Band bottom of a rhombohedral array of quantum dots with space group R3̄m

A particle in the infinite continuum has H = −∇²/(4π²) + V. The cell is spanned by two unit vectors 120° apart and a perpendicular one of length 2, with extra translations (2/3, 1/3, 1/3) and (1/3, 2/3, 2/3). With centres in fractional coordinates, V = −0.8 in a ball of radius 0.37 centred at (0, 0, 1/2); and V = 0 elsewhere. Bound its least energy E₀.

Bounds are rounded outwards (lower ones down, upper ones up), and each term in a sum's upper bound is rounded up. Percentage widths come from the printed numbers.

The balls fill f = 3×(4π/3)×0.37³/(2×√3/2) ≈ 0.367498 of the cell. So ⟨V⟩ ≈ −0.293998, its variance is σ² ≈ 0.1488, and −0.8 ≤ E₀ ≤ −0.2939. Wave vectors are listed in the reciprocal basis, so exp(2πi G·r) is periodic for integers G = (h, j, l) with j + l − h divisible by 3, and |G|² = (4/3)[h² + hj + j² + 0.1875l²]. The ground state is periodic, and every wave but the constant has kinetic energy t = |G|² ≥ 19/12. Temple's bound is ⟨V⟩ − σ²/(19/12 − 0.8 − ⟨V⟩) ≥ −0.433. Capping all those t at 19/12 lowers H to 19/12 + V minus 19/12 times the projector on the constant. So E is a lower bound if 19/12 + V − E is positive, with harmonic mean at least 19/12. At E = −0.3951 that mean is 1/(0.367498/(19/12 − 0.4049) + 0.632502/(19/12 + 0.3951)) ≈ 1.58340.

The Fourier coefficients are V(G) = V f F S, where F = 3(sin x − x cos x)/x³ at x = 2π|G| × radius, and S is the mean of exp(−2πi G·r) over the centres. Let w sum |V(G)|² over a set of equivalent G, so that by Parseval the w total σ². Off the constant, H ≥ t − 0.8, so by the Schur complement any E below 47/60 with Σ w/(t − 0.8 − E) ≤ ⟨V⟩ − E is a lower bound. Try E = −0.3768, with F and w calculated from unrounded values:

G | count | t | x | F | S | w | w/(t − 0.4232) ≤
(1, 0, 1) | 6 | 19/12 | 2.93 | 0.368 | −1 | 0.070282 | 0.06059
(0, 0, 3) | 2 | 2.25 | 3.49 | 0.208 | −1 | 0.007490 | 0.00411
(0, 1, 2) | 6 | 7/3 | 3.55 | 0.192 | 1 | 0.01903 | 0.00997
(1, 1, 0) | 6 | 4 | 4.65 | −0.021 | 1 | 0.000230 | 0.00007
(1, 0, 4) | 6 | 16/3 | 5.37 | −0.079 | 1 | 0.00323 | 0.00066
(0, 2, 1) | 6 | 67/12 | 5.49 | −0.083 | −1 | 0.00356 | 0.00069
(1, 1, 3) | 12 | 6.25 | 5.81 | −0.086 | −1 | 0.007684 | 0.00132
(2, 0, 2) | 6 | 19/3 | 5.85 | −0.086 | 1 | 0.00382 | 0.00065

The remaining 0.0335, or 23% of σ², has t ≥ 91/12 and adds at most 0.00468. The total, 0.08274, is under ⟨V⟩ − E ≥ 0.08280, so E₀ ≥ −0.3768, which beats −0.3951.

In real space, cut out a ball of radius 0.44 around each dot, with a free (Neumann) wall, which can only lower the energy. These don't overlap, and H ≥ 0 between them. At E = −0.5053 the radial solution sin(qr)/r has q ≈ 3.41091, no node, and u′/u ≈ −1.6148 at r = 0.37. The outer solution, with decay rate 4.4664 and no slope at the wall, has the lower value −1.6150 there. Joined, they make a positive u with Hu ≥ Eu, so E₀ ≥ −0.5053, which is no better than −0.3768.

Now keep all waves below t = Λ, and write [g] for a function's matrix in them. Schur's bound subtracts ([V²] − [V]²)/(Λ − 0.8 − E) from [V]. Capping the kinetic energy at Λ replaces [V] by [1/(Λ + V − E)]⁻¹ − Λ + E, since a positive g is at least [1/g]⁻¹. Either way, E is a lower bound if t plus that matrix has no eigenvalue below E.

waves | Λ | Ritz (upper) | Schur | capped | width/(⟨V⟩ − E₀) | time
1 | 19/12 | −0.29 | −0.42 | −0.40 | 167% | 4 ms
15 | 4 | −0.355 | −0.370 | −0.369 | 21% | 5 ms
51 | 91/12 | −0.3582 | −0.3631 | −0.3628 | 7.0% | 9 ms
155 | 16 | −0.3592 | −0.3609 | −0.3608 | 2.4% | 33 ms
391 | 30.25 | −0.35958 | −0.36017 | −0.36016 | 0.88% | 0.2 s
999 | 667/12 | −0.35969 | −0.35994 | −0.35994 | 0.38% | 2.2 s

So −0.35994 ≤ E₀ ≤ −0.35969. From 155 waves on, the width falls about as Λ^−1.5. The Ritz state has kinetic energy 0.069, and 54% of its weight in the balls, which fill 37%.

Second-order perturbation theory has Σw/t ≈ 0.04439 + 0.00333 + 0.00816 + 0.00006 + 0.00061 + 0.00064 + 0.00123 + 0.00060, plus at most 0.00442. Its energy, in [−0.3575, −0.3530], is provably too high.

At other strengths:

V scaled by | ⟨V⟩ | capped, one wave | E₀ from 391 waves
−1 | 0.2940 | 0.2146 | [0.24045, 0.24098]
0.25 | −0.0735 | −0.0796 | [−0.07741, −0.07736]
1 | −0.2940 | −0.3951 | [−0.36016, −0.35958]
4 | −1.1760 | −2.3944 | [−2.1404, −2.1347]